Two electrons in a plane and a fixed charge of −0.5 in a trap, antisymmetric: finding a lower bound with a short, complete proof

Electrons 1 and 2 move in the xy plane around a fixed centre of charge −0.5. Their distances from it are a and b, and from each other u, and ∇ acts on the coordinates of both. A harmonic trap of frequency 3 pulls both towards the centre. E is the lowest level with orbital angular momentum 0 whose spatial wave function is antisymmetric in 1 and 2 and even under y → −y. In atomic units
  H = −∇²/2 + V, with V = 1/(2a) + 1/(2b) + 1/u + 9a²/2 + 9b²/2.
A large variational calculation gives E ≈ 15.49090 (computed). The task is to prove a lower bound without a basis set.

Use Hylleraas's coordinates s = a + b, t = a − b and u. Let p = ab, and let c = (a² + b² − u²)/(2ab) be the cosine of the angle at the centre. So V = 1/u + s/(2p) + 9s²/4 + 9t²/4, and the configurations are |t| ≤ u ≤ s. The lowest state is unique and has no nodes beyond those that its symmetry forces, so it is χ times a function of s, t and u that is even in t, where χ = st. As ∇²χ = 0, ∇²(χf) = χΔf, where Δf = ∇²f + 2∇χ·∇f/χ. Then
  |∇s|² = 2, |∇t|² = 2, |∇u|² = 2, ∇s·∇t = 0, ∇s·∇u = s(1 − c)/u, ∇t·∇u = t(1 + c)/u, Δs = 4/s + s/p, Δt = 4/t − t/p, Δu = 6/u.

The local energy of φ = χ exp(−S) is
  W = Hφ/φ = V + ΔS/2 − |∇S|²/2.
For any state ψ of this form, integration by parts gives ⟨ψ|H − W|ψ⟩ = ∫|∇ψ − ψ∇φ/φ|²/2 ≥ 0, so E ≥ inf W (Barta's inequality). Here S must be finite inside the region. It may have cusps, but no kink across a surface, which would add a delta function to W. To be checked by hand, the proof must be short, so allow at most 45 terms in the numerator of W minus a constant, as one fraction in s, t and u. Limits are for ε → 0⁺. Proved bounds are rounded outwards.

A beam search adds simple terms to S one at a time, within that limit, with constants sized from the variational calculation. At each step it keeps up to three forms of S, judged by their gap to the computed E and the length of the numerator, and in all it tries about 150. The steps below retrace the start of the winning form, and show in hindsight that all but the last fall short of the final bound. Each new term is compared with others that are picked afterwards, from those that do clearly worse, or from the best few of those that are too long for the search.

Start with S = αs + β(a² + b²), for which
  W = 2α/s + 1/u + 4β + 2βa/s + 2βa/t + 2βb/s − 2βb/t + (α + 1)s/(2p) + 9s²/4 + 9t²/4 − (α + βa + βb)² − (βa − βb)².
A search over simple configurations finds a few that bound inf W from above.
  At s = 1/ε, t = 0, u = 1/ε (both far away, in line on opposite sides of the centre), ε²W tends to C₁ = 9/4 − β², which must not be negative.
  At s = 1, t = 0, u = 1 (in line on opposite sides of the centre), W is W₁ = −α² − 2αβ − β² + 4α + 8β + 21/4.
  At s = 2, t = 0, u = 1 (60° apart as seen from the centre), W is W₂ = −α² − 4αβ − 4β² + 2α + 8β + 11.
So inf W ≤ 3W₁/4 + W₂/4 + C₁ = −α² − 5αβ/2 − 11β²/4 + 7α/2 + 8β + 143/16 = 4489/304 − (4α + 5β − 7)²/16 − (19β − 29)²/304. Whatever the coefficients, that is at most 14.77.

Some candidates for a term γf, with all the coefficients optimized (computed):
  f | terms in the numerator | best γ | inf W
  s² | 11 | no gain (meaning under about 1% of what is left to gain)
  ln(1 + u²) | 30 | −0.14 | 14.60
  t²/s | 13 | 0.12 | 14.98
  t² | 11 | no gain
  a²/(2 + a) + b²/(2 + b) | 86 | 0.84 | 15.06
Another candidate within the limit, ln(1 + a) + ln(1 + b), does better at this step. But the winning form has f = t²/s, for which Δf = 12/s − 3t²/(sp), so that S = αs + β(a² + b²) + γt²/s.
The winning form has two more terms, u and ln(3 + s), which raise inf W to about 15.32 (computed). But no short proof is found beyond this step, so stop here.
This step's optimum has α ≈ −0.411, β ≈ 1.50 and γ ≈ 0.121. To leave room to round the coefficients, aim for E ≥ 14.9. No short proof of that is found, so settle for E ≥ 14.8. The best bound proved along the way is E ≥ 15.2, with S = −s/4 + 3(a² + b²)/2 + t²/(6s) − 5u/24, but its proof is not short enough to check by hand.

Round the coefficients to fractions one at a time, optimizing the rest again. Repeat with larger denominators, and keep the shortest proof found. With S = −s/3 + 17(a² + b²)/12 + t²/(6s),
  ∂S/∂s = −1/3 − t²/(6s²) + 17a/12 + 17b/12
  ∂S/∂t = t/(3s) + 17a/12 − 17b/12
  ∂S/∂u = 0
  ΔS = 2/(3s) + 34/3 + 17a/(3s) + 17a/(3t) + 17b/(3s) − 17b/(3t) − s/(3p) − t²/(2sp)
Multiply W − 14.8 by D = 720s⁴u(s² − t²), which is positive, one part at a time:
  D(V − 14.8) = 720s⁶ + 1440s⁵u − 720s⁴t² − 10656s⁶u + 10656s⁴t²u + 1620s⁸u − 1620s⁴t⁴u
  DΔS/2 = −240s⁵u − 960s³t²u + 8160s⁶u − 8160s⁴t²u
  D|∇S|²/2 = 5u(s² − t²)(−4s² − 2t² + 17s³)² + 5s²t²u(4 + 17s)²(s² − t²)
    = 80s⁶u + 80s⁴t²u − 140s²t⁴u − 20t⁶u − 680s⁷u + 1020s⁵t²u − 340s³t⁴u + 1445s⁸u − 1445s⁴t⁴u
  N = D(W − 14.8) = 720s⁶ + 1200s⁵u − 720s⁴t² − 960s³t²u − 2576s⁶u + 2416s⁴t²u + 140s²t⁴u + 20t⁶u + 680s⁷u − 1020s⁵t²u + 340s³t⁴u + 175s⁸u − 175s⁴t⁴u
W is lowest near s = 1.3, t = 0.64, u = 1.3, so try simple squares, including some that are small there, along with factors that can't be negative in any configuration, and choose among them by linear programming:
  N = su(4 − 3s)²(476s² + 88t² + 67s³ + 88st²)(s² − t²)/4 + 16su(4t² − s²)² + s⁴u(32 + 4s + 5s²)(s² − t²)/4 + u(4s² + 20t² + 10s³ + 23s⁴)(s² − t²)² + 720s³(s − u)(s² − t²) + 96st⁴u
In the final forms, every term is a product of squares and of factors that are nonnegative in the allowed ranges, so W ≥ 14.8 everywhere, and E ≥ 14.8.